Foreseeing from small pieces where a 2-RDM bound needs help: 6 electrons in 6 orbitals of the cation C1=[NH+][SiH2]1 with its N–Si bond stretched to 2.10 Å

The cation CH₄NSi⁺ (SMILES C1=[NH+][SiH2]1), with its N–Si bond stretched from 1.85 to 2.10 Å. Bond lengths in Å: C–Si 1.89; Si–H7 1.45. We keep 6 electrons in 6 localized RHF/6-31G orbitals, and freeze the other 24. Filled in the mean field: 1 = σ(C–Si), 2 = σ(Si–H7), 3 = sp(N) + p(Si). Empty: 4 = σ*(N–Si), 5 = σ*(C–Si), 6 = σ*(Si–H7).

H = Σ h_pq E_pq + ½ Σ (pq|rs)(E_pq E_rs − δ_qr E_ps), where E_pq = a_p†a_q + b_p†b_q, and a and b annihilate up and down electrons. Our bounds are for this finite model, defined by these rounded integrals, with h_pq = h_qp, (pq|rs) = (qp|rs) = (rs|pq) and all others zero. Repulsion integrals under 10 were replaced by their mean field. All energies are in millihartree.
h11 = −2573, h22 = −2400, h33 = −2567, h44 = −1968, h55 = −1886, h66 = −1741, h12 = −83, h13 = −105, h14 = 50, h15 = −44, h16 = −40, h23 = −37, h24 = 60, h25 = 67, h26 = −76, h34 = −61, h35 = 33, h36 = −10, h45 = 17, h46 = 49, h56 = 71
(11|11) = 580, (11|22) = 272, (11|33) = 302, (11|44) = 310, (11|55) = 463, (11|66) = 285, (22|22) = 569, (22|33) = 229, (22|44) = 326, (22|55) = 300, (22|66) = 519, (33|33) = 688, (33|44) = 361, (33|55) = 278, (33|66) = 239, (44|44) = 375, (44|55) = 314, (44|66) = 319, (55|55) = 419, (55|66) = 302, (66|66) = 515
(14|14) = 10, (15|15) = 112, (16|16) = 14, (24|24) = 29, (25|25) = 21, (26|26) = 130, (34|34) = 70, (45|45) = 15, (46|46) = 23, (56|56) = 21
(11|12) = 15, (11|14) = −17, (11|15) = 88, (11|16) = −14, (11|25) = −33, (11|26) = 45, (11|45) = 16, (11|56) = −34, (22|15) = −49, (22|16) = 34, (22|26) = −72, (22|34) = −37, (22|36) = 12, (33|13) = 17, (33|14) = −16, (33|15) = 21, (33|23) = 10, (33|24) = −30, (33|26) = 29, (33|34) = 134, (33|35) = −33, (33|36) = −14, (33|45) = 10, (33|46) = −32, (44|14) = −10, (44|15) = −32, (44|26) = 46, (55|15) = 47, (55|25) = −17, (55|26) = 44, (55|34) = −14, (55|56) = −19, (66|15) = −42, (66|16) = 30, (66|26) = −90, (66|34) = −31, (66|36) = 11
(12|25) = −11, (12|26) = 15, (12|56) = −10, (14|45) = −11, (15|16) = −17, (15|26) = −10, (15|34) = 21, (15|56) = −11, (16|56) = −10, (24|46) = 23, (25|56) = 18, (34|36) = −10

We want to raise a lower bound on the energy E of the lowest singlet. In a large molecule, trying every condition would be too slow. Can small pieces of it, as in the method of increments, tell us which to add? The variational 2-RDM (two-electron reduced density matrix) lower bound, or bootstrap, is a semidefinite program. Its unknowns are the one- and two-body moments (expectation values), and it minimizes ⟨H⟩ under conditions that the true state meets. The moments that it finds, the minimizer, need not be those of any state. They can be taken real, and averaged over spin rotations. We start with the sum rules ⟨N⟩ = 6, ⟨E_pq N⟩ = 6⟨E_pq⟩ and ⟨S²⟩ = 0, and with ⟨O†O⟩ ≥ 0 for every O that removes two electrons (the P condition), adds two (Q) or moves one (G). At each step we try several further conditions, and keep the cheapest that gains at least three quarters as much as the best.

For orbital 1, say, α1 = a1†a1, β1 = b1†b1, α1′ = 1 − α1, n1 = E11, m1 = 2 − n1, S1 is its spin, and z1, s1 and d1 project on zero, single and double occupation. A configuration lists the number of electrons in each orbital. The upper bound comes from a truncated configuration-interaction (CI) trial state, here multireference CISD (up to two electrons moved from 222000 or 202002), at −10061.897. Its main configurations, with their weights rounded down, are 222000 97.4%, 202002 0.91%, 022020 0.89%, 220200 0.37%, 121110 0.09%, 221100 0.06%. We build several such states with the help of full CI, which is affordable here, and pick one with a small error. Full CI also guides the search, by showing how much is left to gain. Numbers are computed in floating point unless they are called proved. Proved bounds are rounded outwards. Unproved energies and gains can be off by 1 in their last digit, as we round them so that they add up. Working uses the printed numbers, an expectation value given without working uses the unrounded moments, and a 0 may be a small number rounded.

We group each empty orbital with the filled one with which it has the largest exchange integral (pq|pq), which gives {1,5}, {2,6} and {3,4}. A piece is a few of these groups, with the other orbitals frozen at their mean-field occupations. P, Q and G are exact for two electrons or two holes, so the error starts with pairs of groups. We compare them with the lowest singlet of each such piece that has two to four empty orbitals.
piece | filled orbitals | largest integral that excites both | gap
{1,2,5,6} | σ(C–Si) and σ(Si–H7) | (15|26) = −10 | 0.395
{1,3,4,5} | σ(C–Si) and orbital 3 | (15|34) = 21 | 0.145
{2,3,4,6} | σ(Si–H7) and orbital 3 | none | 0.201
If these errors simply added, the whole bound's would be 0.741.

Step 1. P, Q and G give −10063.696, which leaves a gap of 1.799. We show a few of the moments, rounded, in units of 10⁻⁴. We mostly pick ones that differ a lot from the trial state's, or that a test below depends on.
moment | meaning | trial state | minimizer
m2m3 | holes in σ(Si–H7) times holes in orbital 3 | 2 | 152
m2n4 | holes in σ(Si–H7) times electrons in σ*(N–Si) | 22 | 177
m2n6 | holes in σ(Si–H7) times electrons in σ*(Si–H7) | 375 | 401
n4n6 | electrons in σ*(N–Si) times electrons in σ*(Si–H7) | 3 | 130
E43² | a pair from orbital 3 to σ*(N–Si) | −1213 | −1330
E63² | a pair from orbital 3 to σ*(Si–H7) | 0 | 69
E51E43 | electrons from σ(C–Si) to σ*(C–Si) and from orbital 3 to σ*(N–Si) | −625 | −757
Against the trial state, the minimizer changes the terms of H that move no electrons by +3.37. Among the others, it saves most on moving a pair from orbital 3 to σ*(N–Si) (−0.82), then two electrons from σ(C–Si) and orbital 3 to σ*(N–Si) and σ*(C–Si) (−0.56), then a pair from σ(C–Si) to σ*(C–Si) (−0.45).
With K = n4 + n5 + n6 electrons excited, ⟨K(K − 1)⟩/⟨K⟩ would be 1 for double excitations alone. It is 1.01 in the trial state and 1.94 in the minimizer, whose excitations come in larger bunches.

To find the numbered tests, we scan thousands of simple inequalities at the minimizer, and pick a few that it breaks, favouring short ones with a large estimated gain.

(1) An odd number of electrons in σ(Si–H7), σ*(N–Si) and σ*(Si–H7) leaves a net spin. With Y = m2 − n4 − n6 + 1 and T = S2 + S4 − S6, Y + 2Tz is odd, so its square is at least 1, and averaging over rotations gives 3Y² + 4T² ≥ 3.
⟨Y²⟩ = ⟨1 + 3 m2 − n4 − n6 + 2 z2 + 2 d4 + 2 d6 − 2 m2n4 − 2 m2n6 + 2 n4n6⟩ = 10000 + 3(216) − 143 − 202 + 2(107) + 2(60) + 2(99) − 2(177) − 2(401) + 2(130) = 9939
⟨T²⟩ = ⟨¾ s2 + ¾ s4 + ¾ s6 + 2 S2·S4 − 2 S2·S6 − 2 S4·S6⟩ = ¾(2) + ¾(23) + ¾(4) + 2(−1) − 2(0) − 2(2) = 15.75
⟨3Y² + 4T² − 3⟩ = 3(9939) + 4(15.75) − 30000 = −120, which is impossible. The trial state gives 83.

Erdahl's T2 condition is ⟨O†O + OO†⟩ ≥ 0 for any sum O of products of a creator followed by two annihilators. The three-body terms cancel.
(2) This tests the amplitude for moving a pair from σ(Si–H7) to σ*(Si–H7) with the T2 operators u = a2†a3a6, v = b3†b2a6 and w = b6†b2a3, writing (u,v) for ⟨u†v + vu†⟩.
(u,u) = ⟨α2′α3α6 + α2α3′α6′⟩ = ⟨½ m3 − ¼ m2m3 + ¼ m2n6 − ¼ m3n6 − ⅓ S2·S3 − ⅓ S2·S6 + ⅓ S3·S6⟩ = ½(126) − ¼(152) + ¼(401) − ¼(123) − ⅓(1) − ⅓(0) + ⅓(−3) ≈ 93
(v,v) = ⟨β2β3′α6 + β2′β3α6′⟩ = ⟨½ m2 − ¼ m2m3 − ¼ m2n6 + ¼ m3n6 − ⅓ S2·S3 − ⅓ S2·S6 + ⅓ S3·S6⟩ = ½(216) − ¼(152) − ¼(401) + ¼(123) − ⅓(1) − ⅓(0) + ⅓(−3) ≈ −0.8, which is already impossible
(w,w) = ⟨β2α3β6′ + β2′α3′β6⟩ = ⟨1 − ½ m2 − ½ m3 − ½ n6 + ¼ m2m3 + ¼ m2n6 + ¼ m3n6 − ⅓ S2·S3 − ⅓ S2·S6 + ⅓ S3·S6⟩ = 10000 − ½(216) − ½(126) − ½(202) + ¼(152) + ¼(401) + ¼(123) − ⅓(1) − ⅓(0) + ⅓(−3) ≈ 9896
(u,v) = ⟨a3†b3†b2a2⟩ = ⟨½ E32²⟩ = ½(32) = 16
(u,w) = ⟨−a6†b6†b2a2⟩ = ⟨−½ E62²⟩ = −½(−1939) = 969.5
(v,w) = ⟨−a6†b6†b3a3⟩ = ⟨−½ E63²⟩ = −½(69) = −34.5
For O = 10u − 10v − w, (O,O) = 100(93) + 100(−0.8) + 9896 − 200(16) − 20(969.5) + 20(−34.5) = −4164, which is impossible. The trial state gives 2961.

Braces limit O to some orbitals. Doublet or quartet limits O to that spin. We can ask that a few orbitals have a positive reduced density matrix, with only the electron numbers and spins that the other orbitals can complete. Its higher moments are new unknowns, shared with any other condition on those orbitals.
A condition's cost is its number of Lagrange multipliers: one for an equation or inequality, and r(r + 1)/2 for each spin block with r rows, which makes 2034 for P, Q and G. Its gain is the rise in the bound when we add it and solve again. Its gain in its piece is defined in the same way, for the piece made of its own orbitals, with the conditions kept so far that lie there.
condition | cost | gain in its piece | gain
quartet T2 on {1,2,5,6} | 300 | 0.387 | 0.411
quartet T2 on {1,3,4,5} | 300 | 0.119 | 0.167
quartet T2 on {2,3,4,6} | 300 | 0.199 | 0.300
density matrix of {1,2,5,6} | 860 | 0.395 | 0.711
density matrix of {1,3,4,5} | 860 | 0.145 | 0.263
density matrix of {2,3,4,6} | 860 | 0.201 | 0.517
We keep the density matrix of {1,2,5,6}, and the gap falls to 1.088.

Step 2.
moment | meaning | trial state | minimizer
m2m3 | holes in σ(Si–H7) times holes in orbital 3 | 2 | 155
m2n4 | holes in σ(Si–H7) times electrons in σ*(N–Si) | 22 | 174
m3n5 | holes in orbital 3 times electrons in σ*(C–Si) | 13 | 60
n4n5 | electrons in σ*(N–Si) times electrons in σ*(C–Si) | 11 | 59
E43² | a pair from orbital 3 to σ*(N–Si) | −1213 | −1329
⟨K(K − 1)⟩/⟨K⟩ is 1.61, against 1.01 in the trial state.

T1 is like T2, but for products of three annihilators. The negative eigenvalues of the whole T1 matrix, over spin orbitals, add up to −483 in those units, with most weight on products of the orbitals 246 (13%), 135 (12%), 224 (9%) and 134 (6%). Those of T2 add up to −2155, led by 2†36 (6%), 6†24 (5%), 6†34 (4%) and 3†26 (4%).

(3) An odd number of electrons in σ(C–Si), orbital 3 and σ*(C–Si) leaves a net spin. With Y = m1 + m3 − n5 − 1 and T = S1 + S3 + S5, Y + 2Tz is odd, so 3Y² + 4T² ≥ 3.
⟨Y²⟩ = ⟨1 − m1 − m3 + 3 n5 + 2 z1 + 2 z3 + 2 d5 + 2 m1m3 − 2 m1n5 − 2 m3n5⟩ = 10000 − 220 − 125 + 3(221) + 2(100) + 2(48) + 2(98) + 2(28) − 2(405) − 2(60) = 9936
⟨T²⟩ = ⟨¾ s1 + ¾ s3 + ¾ s5 + 2 S1·S3 + 2 S1·S5 + 2 S3·S5⟩ = ¾(20) + ¾(28) + ¾(25) + 2(−4) + 2(−11) + 2(0) = 24.75
⟨3Y² + 4T² − 3⟩ = 3(9936) + 4(24.75) − 30000 = −93, which is impossible. The trial state gives 52.

(4) This tests the amplitude for moving an electron from σ*(N–Si) to σ*(C–Si) with the T2 operators u = b4†a1a5, v = b4†a1a4 and w = b5†a1a4.
(u,u) = ⟨α1β4′α5 + α1′β4α5′⟩ = ⟨½ n5 + ¼ m1n4 − ¼ m1n5 − ¼ n4n5 + ⅓ S1·S4 + ⅓ S1·S5 + ⅓ S4·S5⟩ = ½(221) + ¼(33) − ¼(405) − ¼(59) + ⅓(2) + ⅓(−11) + ⅓(−4) ≈ −1.6, which is already impossible
(v,v) = ⟨α1α4β4′ + α1′α4′β4⟩ = ⟨½ n4 − d4 + ⅔ S1·S4⟩ = ½(135) − 57 + ⅔(2) ≈ 11.8
(w,w) = ⟨α1α4β5′ + α1′α4′β5⟩ = ⟨½ n4 − ¼ m1n4 + ¼ m1n5 − ¼ n4n5 + ⅓ S1·S4 + ⅓ S1·S5 + ⅓ S4·S5⟩ = ½(135) − ¼(33) + ¼(405) − ¼(59) + ⅓(2) + ⅓(−11) + ⅓(−4) ≈ 141
(u,v) = ⟨a5†a4 − a5†a4α1′ − a5†a4β4⟩ = ⟨½ E54 − ½ n4E54 − ⅙ E54m1 − ⅙ E51E14⟩ = ½(−44) − ½(−13) − ⅙(−33) − ⅙(−20) ≈ −6.7
(u,w) = ⟨−a5†b5†b4a4⟩ = ⟨−½ E54²⟩ = −½(35) = −17.5
(v,w) = ⟨b5†b4α1′ − b5†b4α4⟩ = ⟨−½ n4E54 + ⅓ E54m1 − ⅙ E51E14⟩ = −½(−13) + ⅓(−33) − ⅙(−20) ≈ −1.2
For O = 8u + 3v + w, (O,O) = 64(−1.6) + 9(11.8) + 141 + 48(−6.7) + 16(−17.5) + 6(−1.2) = −464, which is impossible. The trial state gives 273.

condition | cost | gain in its piece | gain
T1 on {1,3,4,5} | 220 | 0.119 | 0.155
T1 on {2,3,4,6} | 220 | 0.199 | 0.275
quartet T2 on {1,2,5,6} | 300 | 0.000 | 0.000
density matrix of {1,3,4,5} | 860 | 0.145 | 0.291
density matrix of {2,3,4,6} | 860 | 0.201 | 0.473
The last addition has cut the gain of quartet T2 on {1,2,5,6} from 0.411 to 0.000. We keep the density matrix of {2,3,4,6}, and the gap falls to 0.615.

Step 3.
moment | meaning | trial state | minimizer
d4 | σ*(N–Si) doubly occupied | 45 | 51
n4 | electrons in σ*(N–Si) | 108 | 125
n4n5 | electrons in σ*(N–Si) times electrons in σ*(C–Si) | 11 | 34
E43² | a pair from orbital 3 to σ*(N–Si) | −1213 | −1280
E43E54 | electrons from orbital 3 to σ*(N–Si) and from σ*(N–Si) to σ*(C–Si) | −3 | −9

(5) This tests the amplitude for moving an electron from orbital 3 to σ*(C–Si) with the T2 operators u = b4†a3a4, v = b4†a4a5 and w = b5†a3a4.
(u,u) = ⟨α3α4β4′ + α3′α4′β4⟩ = ⟨½ n4 − d4 + ⅔ S3·S4⟩ = ½(125) − 51 + ⅔(−14) ≈ 2.2
(v,v) = ⟨α4β4′α5 + α4′β4α5′⟩ = ⟨½ n4 − d4 + ⅔ S4·S5⟩ = ½(125) − 51 + ⅔(−5) ≈ 8.2
(w,w) = ⟨α3α4β5′ + α3′α4′β5⟩ = ⟨½ n4 − ¼ m3n4 + ¼ m3n5 − ¼ n4n5 + ⅓ S3·S4 + ⅓ S3·S5 + ⅓ S4·S5⟩ = ½(125) − ¼(200) + ¼(36) − ¼(34) + ⅓(−14) + ⅓(2) + ⅓(−5) ≈ 7.3
(u,v) = ⟨−a5†a3α4 + a5†a3β4⟩ = ⟨⅙ E53n4 + ⅓ E43E54⟩ = ⅙(−5) + ⅓(−9) ≈ −3.8
(u,w) = ⟨b5†b4α3′ − b5†b4α4⟩ = ⟨−½ n4E54 + ⅓ E54m3 − ⅙ E53E34⟩ = −½(−16) + ⅓(−23) − ⅙(−14) ≈ 2.7
(v,w) = ⟨a5†b5†b4a3⟩ = ⟨½ E53E54⟩ = ½(4) = 2
For O = 2u + v − w, (O,O) = 4(2.2) + 8.2 + 7.3 + 4(−3.8) − 4(2.7) − 2(2) = −5.7, which is impossible. The trial state gives 11.9.

T2′ extends T2 by letting each of its two squares add its own single annihilators, on any of the same orbitals, to O.
condition | cost | gain in its piece | gain
quartet T2 on {1,2,5,6} | 300 | 0.000 | 0.000
quartet T2 on {2,3,4,6} | 300 | 0.000 | 0.000
density matrix of {1,3,4,5} | 860 | 0.145 | 0.181
T2′ on {1,3,4,5} | 2928 | 0.145 | 0.085
We keep the density matrix of {1,3,4,5}, and the gap falls to 0.434.

At three of the three steps, a condition with the largest gain in its piece also gained most in the whole. But at one of those steps it shared that largest gain with one that did worse in the whole. These three additions cost 2580. Leaving out each addition in turn would lose 0.627, 0.363 and 0.181. For comparison, P, Q and G would leave 0.498 with all of T1 at a cost of 2695, or 0.228 with all of T2′ at a cost of 30201.

For the conditions that we kept, the Lagrange multipliers write H as a constant plus terms with nonnegative expectation values (a sum-of-squares certificate, too long to print). Rounding them and the trial state, checking in exact arithmetic and rounding the result outwards proves −10062.333 ≤ E ≤ −10061.897.
Evaluating the certificate in the trial state shows where the remaining gap is, rounded so as to add up: 0.025 in P, 0.080 in Q, 0.160 in G, 0.052 in the density matrix of {1,2,5,6}, 0.044 in the density matrix of {2,3,4,6} and 0.073 in the density matrix of {1,3,4,5}. Full CI gives −10062.114, so 0.217 of the gap is the trial state's own error.